Delsarte–Yudin and Cohn–Woo three-point bounds for 65 particles on the sphere S⁵ with the long-range repulsion −r

N = 65 classical particles lie on the unit sphere in ℝ⁶, and r is the chord between two. The energy E sums −r over all 2080 pairs, and E₀ is its minimum.

Bounds are rounded outwards (lower ones down, upper ones up). The percentages that pairs and triples leave or close come from the printed bounds, and shares of the slack are rounded so that they add up.

With t = x·y = 1 − r²/2, a pair has f(t) = −(2 − 2t)^(1/2). The zonal polynomials of S⁵ are P₁ = t, P₂ = (6t² − 1)/5, P₃ = (8t³ − 3t)/5, P₄ = (80t⁴ − 48t² + 3)/35, P₅ = (24t⁵ − 20t³ + 3t)/7, P₆ = (112t⁶ − 120t⁴ + 30t² − 1)/21, … By the addition theorem, each structure factor S_k = 1 + (2/65) Σ_pairs P_k(t) is a sum of squares. For h = Σ c_k P_k,
E = 2112.5 c₀ − 32.5 h(1) + Σ_pairs (f − h) + 32.5 Σ_(k≥1) c_k S_k,
so E₀ ≥ 2112.5 c₀ − 32.5 h(1) if h ≤ f and c₁, c₂, … ≥ 0.

Where should h touch f? The uniform moments are ⟨t^j⟩ = 0, 1/6, 0, 1/16, 0, 1/32, … If S₁ to S_m vanished, a particle's 64 partners would have Σ t^j = 65⟨t^j⟩ − 1 = −1, 59/6, −1, 49/16, −1, 33/32, … up to j = m. Rule m, the Gauss or Radau quadrature for these sums, puts w partners at each root t of a polynomial. As f's derivatives are nonnegative, its Hermite interpolant there is an h ≤ f. Each has c_k ≥ 0, and proves E₀ ≥ 32.5 Σ w f. The last column is the rule's own 1 + Σ w P_(m+1)(t), which no real configuration can make negative. All entries are calculated from the unrounded t and w.
m | polynomial | t (w) | f(t) | lower bound | S_(m+1)
1 | 64t + 1 | −0.016 (64) | −1.425 | −2964.5 | −12
2 | (t + 1)(378t − 53) | −1 (8.75), 0.140 (55.25) | −2.000, −1.311 | −2923.4 | −12
3 | 348t² + 30t − 53 | −0.436 (29.76), 0.350 (34.24) | −1.695, −1.141 | −2908.22 | −3.4
4 | (t + 1)(424t² − 46t − 53) | −1 (1.97), −0.303 (34.35), 0.412 (27.67) | −2.000, −1.615, −1.084 | −2906.345 | −2.5
5 | 304t³ + 120t² − 84t − 15 | −0.691 (9.1), −0.157 (32.12), 0.454 (22.79) | −1.839, −1.521, −1.045 | −2905.778 | 0.86
At m = 6 the rule needs w = −2.6 at t = −1. Rule 5 has S₇ = 3.5, S₈ = 1.1, S₉ = −0.86, S₁₀ = 1.1, S₁₁ = 1.5. Imposing S_k ≥ 0 up to k = 20 gives −2905.745.

For an explicit h of degree 5, round the nodes to −0.7, −0.7, −0.15, −0.15, 0.45, 0.45 (doubled where h is tangent). Calculated unrounded and shown to 6 decimals, f's divided differences are
order 0: −1.843909, −1.843909, −1.516575, −1.516575, −1.048809, −1.048809
order 1: 0.542326, 0.595152, 0.65938, 0.77961, 0.953463
order 2: 0.096048, 0.116778, 0.200383, 0.289754
order 3: 0.037692, 0.0727, 0.148951
order 4: 0.030441, 0.066305
order 5: 0.031186
h = −1.843909 + 0.542326(t + 0.7) + 0.096048(t + 0.7)² + 0.037692(t + 0.7)²(t + 0.15) + 0.030441(t + 0.7)²(t + 0.15)² + 0.031186(t + 0.7)²(t + 0.15)²(t − 0.45)
= −1.414266 + 0.70645t + 0.175338t² + 0.094666t³ + 0.069424t⁴ + 0.031186t⁵
= −1.380704 + 0.747797 P₁ + 0.180826 P₂ + 0.075409 P₃ + 0.030373 P₄ + 0.009096 P₅.
Here f − h = (t + 0.7)²(t + 0.15)²(t − 0.45)² f⁽⁶⁾(ξ)/720 ≥ 0, h(1) = −0.337203 and E₀ ≥ −2905.78.

Could real particles follow rule 5? Call its shells A, B, C. The polynomials ℓ_a = Σ ℓ_ak P_k that are 1 on shell a and 0 on the others are 0.1559 − 0.485 P₁ + 1.3632 P₂, 0.4505 − 0.7277 P₁ − 2.5541 P₂, 0.3936 + 1.2127 P₁ + 1.191 P₂. Sums of their products would be uniform averages, so a pair in shell c, at t, would carry 65 Σ ℓ_ak ℓ_bk P_k(t)/n_k − ℓ_a(1)δ_bc − ℓ_b(1)δ_ac triangles with the other sides a and b, where n_k = 1, 6, 20 counts harmonics. The table uses the unrounded t and ℓ, and takes each triangle on one of its sides.
ab on c | Gram determinant | count
AA on A | −1.094 | 0.004
AB on A | −0.131 | 0.529
AC on A | 0.272 | 7.564
BB on A | 0.439 | 17.144
BC on A | 0.39 | 14.444
CC on A | −0.174 | 0.778
BB on B | 0.918 | 14.344
BC on B | 0.767 | 11.917
CC on B | 0.499 | 6.778
CC on C | 0.569 | 11.922
The count is positive, although a negative determinant forbids the triangle, for AA on A, AB on A and CC on A.

For three distinct particles x, y, z let u = x·y, v = x·z, p = y·z − uv and q = (1 − u²)(1 − v²). The zonal polynomials of the azimuths about x become Q₀ = 1, Q₁ = p, Q₂ = (5p² − q)/4, Q₃ = (7p³ − 3pq)/4, Q₄ = (21p⁴ − 14p²q + q²)/8, Q₅ = (33p⁵ − 30p³q + 5pq²)/8, … Averaged over triples, M_k[i, j] = 63⟨u^i v^j Q_k⟩ + ⟨u^(i+j) (1 − u²)^k⟩ is positive semidefinite, by the same addition theorem, and the Gram determinant requires q ≥ p². A semidefinite program adds this up to total degree D, and interval arithmetic verifies its bound.
D | moments | nearest shells t (w) with w > 0.06, uncertified | lower bound | seconds
10 | 66 | −0.74 (6), −0.4 (10.1), −0.1 (25.9), 0.46 (21.9) | no gain | 0.7
12 | 101 | −0.74 (6), −0.4 (10.1), −0.1 (25.9), 0.46 (21.9) | no gain | 1.7
14 | 146 | …, −0.44 (3.9), −0.35 (7.4), −0.09 (24.6), 0.31 (0.5), 0.46 (21.5) | −2905.743 | 7.2
16 | 203 | …, −0.39 (9.5), −0.14 (16.4), −0.04 (10), 0.33 (0.8), 0.46 (21.1) | −2905.7353 | 13

The best of 1000 numerical descents has, numerically, 13 kinds of site, with t from −0.932 to 0.694. Its verified energy gives −2905.7353 ≤ E₀ ≤ −2905.6396. Random positions average −2869.73, so the correlation energy (the amount that the upper bound saves) is 35.91. Pairs alone leave 0.29% of the correlation energy. Triples close 0% of that at D = 10, 0% at D = 12, 1.9% at D = 14 and 9.2% at D = 16, leaving 0.27%.

At D = 16 the gain over pairs (uncertified) falls to 90% without q ≥ p², 91% without M₀, 24% without M₁, 13% without M₂, 15% without M₃, 56% without M₄ and 42% without M₅. These tests don't cover the other constraints. S₁ to S₉ are 0, 0, 0, 0.0012, 0, 1.2, 2.9, 1.0, 0.063 in the relaxed optimum (where 0 means under 10⁻⁴) and 1.8×10⁻⁹, 2.7×10⁻⁵, 0.00027, 0.012, 0.022, 1.6, 2.3, 0.76, 0.47 in the trial. On the trial, the certificate's slack comes from M₅ (31%), penalized triangles (21%), M₄ (17%), M₃ (14%), M₂ (8%) and smaller terms (9%). No pair's slack can exceed the gap, so interval bounds on it show that a ground state has every r ≥ 0.08.